Sturm sequences for a spin 7/2 with anisotropy in a tilted field

A spin 7/2 has H = D(Sᶻ)² + bSᶻ − 2hSˣ. Enclose the two lowest levels E₀ and E₁ for
  (a) D = 2, b = 1, h = 3
  (b) D = 1, b = 8, h = 1
  (c) D = −1, b = −1, h = 3
  (d) D = −2, b = −3, h = 2

Bounds are rounded outwards (lower ones down, upper ones up), and square roots are rounded up. Percentages come from the rounded numbers as printed, and are rounded up.

(a) In the states with Sᶻ = k − 7/2, for k = 0 to 7, H is tridiagonal, and the squared element from k to k + 1 is cₖ = h²(k + 1)(7 − k). The diagonal is d = (21, 10, 3, 0, 1, 6, 15, 28), and c = (63, 108, 135, 144, 135, 108, 63). With √c ≤ (8, 10.4, 11.7, 12, 11.7, 10.4, 8), Gershgorin gives E₀ ≥ −23.7. Gaussian elimination writes H − E as a sum of squares, weighted by the pivots q₀ = d₀ − E and qₖ₊₁ = dₖ₊₁ − E − cₖ/qₖ. By Sylvester's law of inertia, as many are negative as there are levels below E. They are exact fractions, shown rounded:
E | pivots (rounded) | levels below E
−18.6 | 39.60, 27.01, 17.60, 10.93, 6.43, 3.59, 3.51, 28.67 | 0
−18.5 | 39.50, 26.91, 17.49, 10.78, 6.14, 2.52, −9.40, 53.20 | 1
−8.1 | 29.10, 15.94, 4.32, −23.13, 15.33, 5.29, 2.69, 12.66 | 1
−8 | 29.00, 15.83, 4.18, −24.32, 14.92, 4.95, 1.19, −16.95 | 2
So −18.6 < E₀ < −18.5 and −8.1 < E₁ < −8. E₁ − E₀ is 10.5 to within 1.0%.

(b) The diagonal is d = (−15.75, −13.75, −9.75, −3.75, 4.25, 14.25, 26.25, 40.25), and c = (7, 12, 15, 16, 15, 12, 7). With √c ≤ (2.7, 3.5, 3.9, 4, 3.9, 3.5, 2.7), Gershgorin gives E₀ ≥ −19.95.
E | pivots (rounded) | levels below E
−18.3 | 2.55, 1.80, 1.90, 6.66, 20.15, 31.81, 44.17, 58.39 | 0
−18.2 | 2.45, 1.59, 0.92, −1.92, 30.79, 31.96, 44.07, 58.29 | 1
−14.1 | −1.65, 4.59, 1.74, 1.71, 9.02, 26.69, 39.90, 54.17 | 1
−14 | −1.75, 4.25, 1.43, −0.27, 78.52, 28.06, 39.82, 54.07 | 2
So −18.3 < E₀ < −18.2 and −14.1 < E₁ < −14. E₁ − E₀ is 4.2 to within 2.4%.

(c) The diagonal is d = (−8.75, −3.75, −0.75, 0.25, −0.75, −3.75, −8.75, −15.75), and c = (63, 108, 135, 144, 135, 108, 63). With √c ≤ (8, 10.4, 11.7, 12, 11.7, 10.4, 8), Gershgorin gives E₀ ≥ −27.15.
E | pivots (rounded) | levels below E
−24.7 | 15.95, 17.00, 17.60, 17.28, 15.62, 12.30, 7.17, 0.17 | 0
−24.6 | 15.85, 16.88, 17.45, 17.11, 15.44, 12.10, 6.93, −0.24 | 1
−20.6 | 11.85, 11.53, 10.49, 7.98, 1.80, −58.35, 13.70, 0.25 | 1
−20.5 | 11.75, 11.39, 10.27, 7.60, 0.80, −151.17, 12.46, −0.30 | 2
So −24.7 < E₀ < −24.6 and −20.6 < E₁ < −20.5. E₁ − E₀ is 4.1 to within 2.5%.

(d) The diagonal is d = (−14, −5, 0, 1, −2, −9, −20, −35), and c = (28, 48, 60, 64, 60, 48, 28). With √c ≤ (5.3, 7, 7.8, 8, 7.8, 7, 5.3), Gershgorin gives E₀ ≥ −40.3.
E | pivots (rounded) | levels below E
−36.9 | 22.90, 30.68, 35.34, 36.20, 33.13, 26.09, 15.06, 0.04 | 0
−36.8 | 22.80, 30.57, 35.23, 36.10, 33.03, 25.98, 14.95, −0.07 | 1
−22.6 | 8.60, 14.34, 19.25, 20.48, 17.48, 10.17, −2.12, 0.80 | 1
−22.5 | 8.50, 14.21, 19.12, 20.36, 17.36, 10.04, −2.28, −0.22 | 2
So −36.9 < E₀ < −36.8 and −22.6 < E₁ < −22.5. E₁ − E₀ is 14.3 to within 0.7%.